The dipole moment μ_z of H₂NP from energy bounds alone

H₂NP is planar (yz), with N–P in that order along the twofold axis z. It has N–H = 1.02 Å, N–P = 1.65 Å and ∠HNP = 124°. Ĥ is the Coulomb Hamiltonian of 10 electrons (14 more are frozen) in 9 orbitals: 6a₁² 2b₂² 7a₁² 2b₁² 3b₂² of Hartree–Fock (RHF) in cc-pVDZ, and the 4 virtual combinations closest to the STO-3G space. Its rounded integrals define a finite-basis problem, not the continuum one. Energies are in mEh, with totals counted from E(RHF) = −396.298 Eh. The Fock levels are 6a₁ −772 (45% on P), 2b₂ −690 (58% on N), 7a₁ −494 (73% on P), 2b₁ −461 (84% on N), 3b₂ −271 (96% on P), 3b₁ 148 (85% on P), 8a₁ 430 (49% on P), 9a₁ 607 and 4b₂ 612 (58% on H). Percentages are uncertified weights of orbitals on sets of like atoms and, below, of vectors in excitations i → a of the RHF determinant (only the largest are listed).

ψ is the lowest of 1408 ¹A₁ states (in C₂v), and A is the dipole moment μ_z, Σqz over all charges q, about the centre of nuclear charge (in D). Operators are projected on these states. Enclose ⟨A⟩ in ψ from the concavity of the lowest energy of Ĥ + λA, using a sharp floor under the second level and these trial states, found anew at each λ in fixed orbitals: configuration interaction with at most a given number of unpaired electrons, the seniority. Bounds are rounded outwards. Widths are taken from the printed bounds; other table entries, intermediate steps and diagnostics use unrounded values.

As exceptions, the worked example's bounds on ⟨A⟩, its δ, each λ* and ratios quoted in the text come from the printed numbers. The Ritz bound U is rounded up, and Temple's L down.

Shell by shell, RHF gives −13.457 (frozen electrons) + 2×2.000 (6a₁) + 2×5.575 (2b₂) − 2×2.795 (7a₁) + 2×3.657 (2b₁) − 2×2.922 (3b₂) ≈ −2.43. A's spectrum lies between A₋ = −30.7 and A₊ = 45. With ψ as a trial state, the lowest ¹A₁ level of Ĥ + λ(A + 2.4) obeys E₀(λ) ≤ E₀(0) + λ(⟨A⟩ + 2.4). So ⟨A⟩ is enclosed by a Ritz bound U ≥ E₀(0) and Temple's L = E − σ²/(β − E) ≤ E₀(±λ), where E and σ are a trial state's mean energy and spread. β is the second level (at λ = 0, 94% 3b₂² → 3b₁²) rounded down, and is proved by an untimed Cholesky factorization after lifting the lowest state. λ is in mEh per D.

Seniority 4 (1036 functions) has U = −68.94. At λ = 10, L = −78.556 − 38.717²/(178 + 78.556) ≈ −84.40, so ⟨A⟩ ≥ −2.4 + (−84.40 + 68.94)/10 ≈ −4.0. At λ = −10, L = −72.199 − 37.427²/(141 + 72.199) ≈ −78.77, so ⟨A⟩ ≤ −2.4 + (−68.94 + 78.77)/10 ≈ −1.4.
λ | E | σ | β | L | ⟨A⟩
−50 | −208.83 | 88.6 | −43 | −256.18 | ≤ 1.4
−20 | −87.83 | 45.7 | 109 | −98.42 | ≤ −0.9
−10 | −72.20 | 37.4 | 141 | −78.77 | ≤ −1.4
−5 | −69.00 | 35.4 | 154 | −74.62 | ≤ −1.2
−2 | −68.58 | 35.0 | 161 | −73.92 | ≤ 0.1
0 | −68.95 | 35.0 | 165 | −74.19 | –
2 | −69.82 | 35.3 | 168 | −75.07 | ≥ −5.5
5 | −72.11 | 36.2 | 173 | −77.46 | ≥ −4.2
10 | −78.56 | 38.7 | 178 | −84.40 | ≥ −4.0
20 | −101.53 | 46.4 | 176 | −109.30 | ≥ −4.5
50 | −249.97 | 82.7 | 60 | −272.02 | ≥ −6.5

Summed over excited states, the uncertified curvature −E₀″(0) is χ = 2×2.36²/317 (82% 2b₁ → 3b₁) + 2×1.10²/502 (63% 3b₂ → 4b₂) + 2×4.21²/617 (70% 7a₁ → 8a₁) + 2×2.94²/737 (50% 7a₁ → 9a₁) + … ≈ 0.131. If the uncertainty δ = U − L(0) = 5.25 and χ stayed constant, ±λ would give a width of 2δ/λ + χλ, which is least, 2.3, at λ* = √(10.50/0.131) ≈ 9.0. Of the actual 2.6, rounding aside, about 52% comes from curvature, 44% from the errors of L and the rest from the error of U.

For each trial space, trying round λ in a range set by λ*, the excitation gap and A's spread, and with the width in units of 0.285, the distance from RHF's −2.428 to the uncertified true −2.713:
trial | dimension | ms each | δ | λ* | best λ tried | lower | upper | width
RHF | 1 | <0.1 | 660 | 100 | ±20 | A₋ | A₊ | 270
seniority 0 | 126 | 1 | 310 | 69 | ±20 | −22 | 25 | 160
seniority 2 | 476 | 16 | 220 | 58 | ±50 | −11 | 9 | 70
seniority 4 | 1036 | 160 | 5.2 | 9.0 | ±10 | −4.0 | −1.4 | 9.1
seniority 6 | 1366 | 340 | 0.95 | 3.8 | ±5 | −3.3 | −2.2 | 3.9

From seniority 4 to seniority 6, δ shrinks 5.5-fold and the width 2.4-fold. Every interval contains the RHF value, −2.43, so the direction of the correlation shift is not decided. ⟨A⟩ is negative, as seniority 4 is the first to prove. Of the uncertified shift, −0.285, changes of occupation (chiefly 2b₂ −0.020, 7a₁ −0.029, 2b₁ −0.034, 3b₁ +0.053 and 4b₂ +0.020) supply −0.040. The other −0.245 is off-diagonal, A_pq times the density matrix, with its largest terms from 2b₁–3b₁ (2×2.50×(−0.0911) ≈ −0.46), 7a₁–8a₁ (2×3.01×0.0354 ≈ 0.21) and 3b₂–4b₂ (2×1.44×0.0249 ≈ 0.072).

Varying N–P, with new orbitals but λ kept near its best value above, seniority 6 gives:
N–P | RHF value | β − U | δ | λ | lower | upper
1.40 Å | −3.29 | 306 | 0.66 | ±5 | −3.69 | −2.92
1.65 Å | −2.43 | 234 | 0.95 | ±5 | −3.3 | −2.2
1.90 Å | −1.26 | 185 | 1.4 | ±5 | −2.7 | −1.2
2.20 Å | 0.25 | 139 | 1.2 | ±2 | −2.1 | −0.3
2.60 Å | 2.03 | 72 | 1.4 | ±2 | −2.0 | 0.3